The Ising ferromagnet in a field on the pyrochlore lattice, from its Lee–Yang zeros

The infinite pyrochlore lattice has sites A, B, C and D in each cell (r₁,r₂,r₃). The bonds are A–B, A–B(−1,0,0), A–C, A–C(0,−1,0), A–D, A–D(0,0,−1), B–C, B–C(1,−1,0), B–D, B–D(1,0,−1), C–D, C–D(0,1,−1) and their translates, where a bare letter means cell 0. Relative to all spins up, each bond of unlike spins has weight u = e^(−2βJ) = 2/3, and each down spin z = e^(−2βh) = 1/3. Bound p = lim (ln Z)/N per site.

Bounds are rounded outwards (lower ones down, upper ones up), and the table's gaps come from the printed numbers.

By Lee and Yang all zeros lie at z = e^(iθ), so p is the mean of g(x) = ½ ln(4/9 + (1/3)x) over x = 2 − 2cos θ in [0, 4], and g's derivatives alternate in sign. The cluster expansion p = Σ bₖzᵏ gives cₖ = ⟨cos kθ⟩ = −k bₖ, and then ⟨x⟩ = 2 − 2c₁, ⟨x²⟩ = 6 − 8c₁ + 2c₂, and so on.

A cell has four sites of coordination 6, twelve bonds, eight triangles and six four-rings. Expanding the density of down spins on Weitz's tree of self-avoiding walks gives:
b₁ = u⁶, so c₁ = −64/729
b₂ = 3u¹⁰ − (7/2)u¹², so c₂ ≈ −0.05010
b₃ = 2u¹² + 9u¹⁴ − 30u¹⁶ + (58/3)u¹⁸, so c₃ ≈ −0.04096
b₄ = (1/2)u¹² + 18u¹⁶ + u¹⁸ − 180u²⁰ + 291u²² − (523/4)u²⁴, so c₄ ≈ −0.03572
b₅ = 6u¹⁶ + u¹⁸ + 108u²⁰ − 315u²² − 628u²⁴ + 2709u²⁶ − 2874u²⁸ + (4966/5)u³⁰, so c₅ ≈ −0.02930
b₆ = 6u¹⁸ + 45u²⁰ − 12u²² + 425u²⁴ − 3417u²⁶ + (4245/2)u²⁸ + 16760u³⁰ − 36759u³² + 28968u³⁴ − (24416/3)u³⁶, so c₆ ≈ −0.02548
The next cₖ are about −0.0224, −0.0199.

For k = 0, 1, …, the moments mₖ = ⟨xᵏ⟩ begin 1, 1586/729, 3508646/531441, then about 22.1145, 77.6111, 279.879. The means of (4 − x)xᵏ begin 1330/729, 1116130/531441, then about 4.29406, 10.8469, 30.5649. These means, and the rules and series below, use the unrounded cₖ.

A Gauss, Radau or Lobatto rule replaces the spectrum by a few weighted nodes with the same moments up to order K, fixing none, one or both ends of x's range as nodes. The others are the roots of a polynomial that is orthogonal under the weight which vanishes at those ends. The rule integrates a Hermite interpolant of g, whose remainder has one sign, so rules with a node at 0 give lower bounds and the others upper bounds.
K = 1: Lobatto gives (665/1458) g(0) + (793/1458) g(4) ≈ −0.185 + 0.156, so p ≥ −0.029.
   Gauss gives g(1586/729), so p ≤ 0.079.
K = 2: Radau gives 0.2831 g(0) + 0.7169 g(3.035) ≈ −0.1148 + 0.1347, so p ≥ 0.019.
   Radau gives 0.64041 g(1.1512) + 0.3596 g(4) ≈ −0.06037 + 0.10345, so p ≤ 0.044.
K = 3: Lobatto gives 0.1993 g(0) + 0.52531 g(2.0446) + 0.27538 g(4) ≈ −0.08081 + 0.03116 + 0.07922, so p ≥ 0.0295.
   Gauss, from the roots of x² − 4.1472x + 2.4204, gives 0.4628 g(0.7027) + 0.53720 g(3.4445) ≈ −0.08969 + 0.12500, so p ≤ 0.0354.
K = 4: Radau, from the roots of x² − 5.0504x + 5.1613, gives 0.15033 g(0) + 0.411224 g(1.4228) + 0.438443 g(3.6276) ≈ −0.06095 − 0.01743 + 0.11026, so p ≥ 0.0318.
   Radau, from the roots of x² − 3.1463x + 1.2683, gives 0.3582 g(0.4747) + 0.4229 g(2.672) + 0.2189 g(4) ≈ −0.0907 + 0.0611 + 0.0630, so p ≤ 0.0334.

Gaps are relative to the last row's midpoint, p ≈ 0.0327.
K | p ≥ | p ≤ | gap/p
5 | 0.03247 | 0.03289 | 1.3%
6 | 0.03263 | 0.03276 | 0.40%
7 | 0.032676 | 0.032711 | 0.11%
8 | 0.032689 | 0.032700 | 0.034%
These rules and 8 exact moments took 2 s. Up to K = 1 the lower rules don't beat the trivial p ≥ 0. The cluster expansion begins with about 0.02926 + 0.002783 + 0.0005057 + 0.0001103 ≈ 0.03266. Over a range of z, until the bounds grow wide, K = 8 gives:
z | p ≥ | p ≤
1/10 | 0.009044 | 0.009045
1/4 | 0.023768 | 0.023770
1/3 | 0.032689 | 0.032700
1/2 | 0.05251 | 0.05289
3/4 | 0.084 | 0.097

The magnetization is M = ⟨(8/9)/(4/9 + (1/3)x)⟩. That function's derivatives have the opposite signs, so the K = 8 rules swap sides and give 0.92599 ≤ M ≤ 0.92619. Using only |cₖ| ≤ 1 beyond order 8 would leave a gap of 1.6×10⁻⁵ in p, 1.5 times the one in the row K = 8.